Grand potential of free fermions on the Shastry–Sutherland lattice with two types of bond at T = 1

The infinite Shastry–Sutherland lattice has sites A, B, C and D in each cell (r₁,r₂). With a bare letter meaning cell 0, the bonds of type 1 are the translates of A–B, A–B(−1,0), A–C, A–C(0,−1), A–D(−1,−1), B–D, B–D(0,−1), C–D and C–D(−1,0); those of type 2 are the translates of B–C. Spinless fermions hop with the one-particle matrix h, whose elements are −3 on type 1 and −1 on type 2, with site energies −1 on A, D and 1 on B, C measured from the chemical potential. With Boltzmann's constant 1, bound W = −T ln 2 − Ω, where Ω is the grand potential per site.

Bounds are rounded outwards (lower ones down, upper ones up), and the gaps between them come from the printed numbers.

Over h's eigenvalues ε, Ω = ⟨ε⟩/2 − T⟨ln 2cosh(ε/2T)⟩. So W is the mean of g(x) = ln cosh((1/2)√x) over the spectrum of x = h². As a sum of T ln(1 + x/ν²) over Matsubara frequencies ν, g has derivatives of alternating sign. The largest absolute row sum of h is 16, so x ≤ 256.

Summing the squares in a row of hᵏ gives the diagonal of h²ᵏ.
At A and D, h²: 5×3² + 1² = 46; h⁴: 46² + 24² + 3×18² + 8×9² + 4×3² = 4348; h⁶: 2×285² + 2×273² + 270² + 190² + 2×99² + 2×90² + 2×87² + 4×81² + 4×72² + 4×54² + 36² + 4×27² + 4×9² = 534628.
At B and C, h²: 4×3² + 2×1² = 38; h⁴: 38² + 3×18² + 16² + 8×9² + 4×3² = 3356; h⁶: 2×285² + 2×273² + 2×99² + 2×87² + 4×81² + 58² + 2×54² + 50² + 5×36² + 8×27² + 4×18² = 397796.

For k = 0, 1, …, the moments mₖ = ⟨xᵏ⟩ begin 1, 42, 3852, 466212, 65609700, 10135272312, 1661322712800. The means of (256 − x)xᵏ begin 214, 6900, 519900, 53740572, 6660810888, 933306999072.

A Gauss, Radau or Lobatto rule replaces the spectrum by a few weighted nodes with the same moments up to order K, fixing none, one or both ends of x's range as nodes. The others are the roots of a polynomial that is orthogonal under the weight which vanishes at those ends. The rule integrates a Hermite interpolant of g, whose remainder has one sign, so rules with a node at 0 give lower bounds and the others upper bounds.
K = 1: Lobatto gives (107/128) g(0) + (21/128) g(256), so W ≥ 1.198.
   Gauss gives g(42), so W ≤ 2.549.
K = 2: Radau gives (58/107) g(0) + (49/107) g(642/7), so W ≥ 1.875.
   Radau gives 0.9564 g(3450/107) + 0.04361 g(256) ≈ 2.056 + 0.319, so W ≤ 2.375.
K = 3: Lobatto gives 0.4782 g(0) + 0.5069 g(1733/23) + 0.01486 g(256) ≈ 0 + 1.8488 + 0.1086, so W ≥ 1.957.
   Gauss, from the roots of 174x² − 25369x + 395250, gives 0.78008 g(17.738) + 0.21992 g(128.06) ≈ 1.1135 + 1.0919, so W ≤ 2.206.
K = 4: Radau, from the roots of 65875x² − 13329983x + 491318548, gives 0.37696 g(0) + 0.51107 g(48.47) + 0.11197 g(153.9) ≈ 0 + 1.425 + 0.617, so W ≥ 2.042.
   Radau, from the roots of x² − 124.326x + 1579.20, gives 0.7200 g(14.36) + 0.274093 g(109.965) + 0.005937 g(256) ≈ 0.8812 + 1.2471 + 0.0434, so W ≤ 2.172.

Gaps are relative to the last row's midpoint, W ≈ 2.11, and some odd K are skipped.
K | W ≥ | W ≤ | gap/W
5 | 2.059 | 2.132 | 3.5%
6 | 2.087 | 2.125 | 1.8%
7 | 2.092 | 2.115 | 1.1%
8 | 2.100 | 2.113 | 0.62%
10 | 2.1043 | 2.1086 | 0.20%
12 | 2.1055 | 2.1071 | 0.076%
14 | 2.10601 | 2.10656 | 0.026%
16 | 2.10616 | 2.10637 | 0.010%
18 | 2.106217 | 2.106292 | 0.0036%
20 | 2.106235 | 2.106264 | 0.0014%
These rules and 20 exact moments took 0.3 s. The high-temperature series begins 21/4 − 321/16 + 38851/240 − 18589415/10752 ≈ −1582, with growing terms. Over a range of T, K = 8 gives:
T | W ≥ | W ≤
4 | 1.096590 | 1.096592
2 | 1.65210 | 1.65258
1 | 2.100 | 2.113
1/2 | 2.368 | 2.420
1/4 | 2.505 | 2.591

Now reverse the hopping's sign on the A–D(−1,−1) bonds.
At A and D, h²: 5×3² + 1² = 46; h⁴: 46² + 3×18² + 12² + 8×9² + 4×3² = 3916; h⁶: 2×273² + 2×267² + 234² + 4×81² + 2×69² + 2×63² + 4×54² + 5×36² + 4×27² + 26² + 2×18² + 4×9² = 412804.
At B and C, h²: 4×3² + 2×1² = 38; h⁴: 38² + 3×18² + 16² + 8×9² + 4×3² = 3356; h⁶: 2×273² + 2×267² + 4×81² + 72² + 2×69² + 2×63² + 2×58² + 2×54² + 8×27² + 8×18² = 361508.
The moments become 1, 42, 3636, 387156, 45739428, 5804290872, …, first differing at m₂. With the same K for both models, it takes K = 8 to prove that this lowers Ω, by W ≥ 2.114 against the old bound, W ≤ 2.113.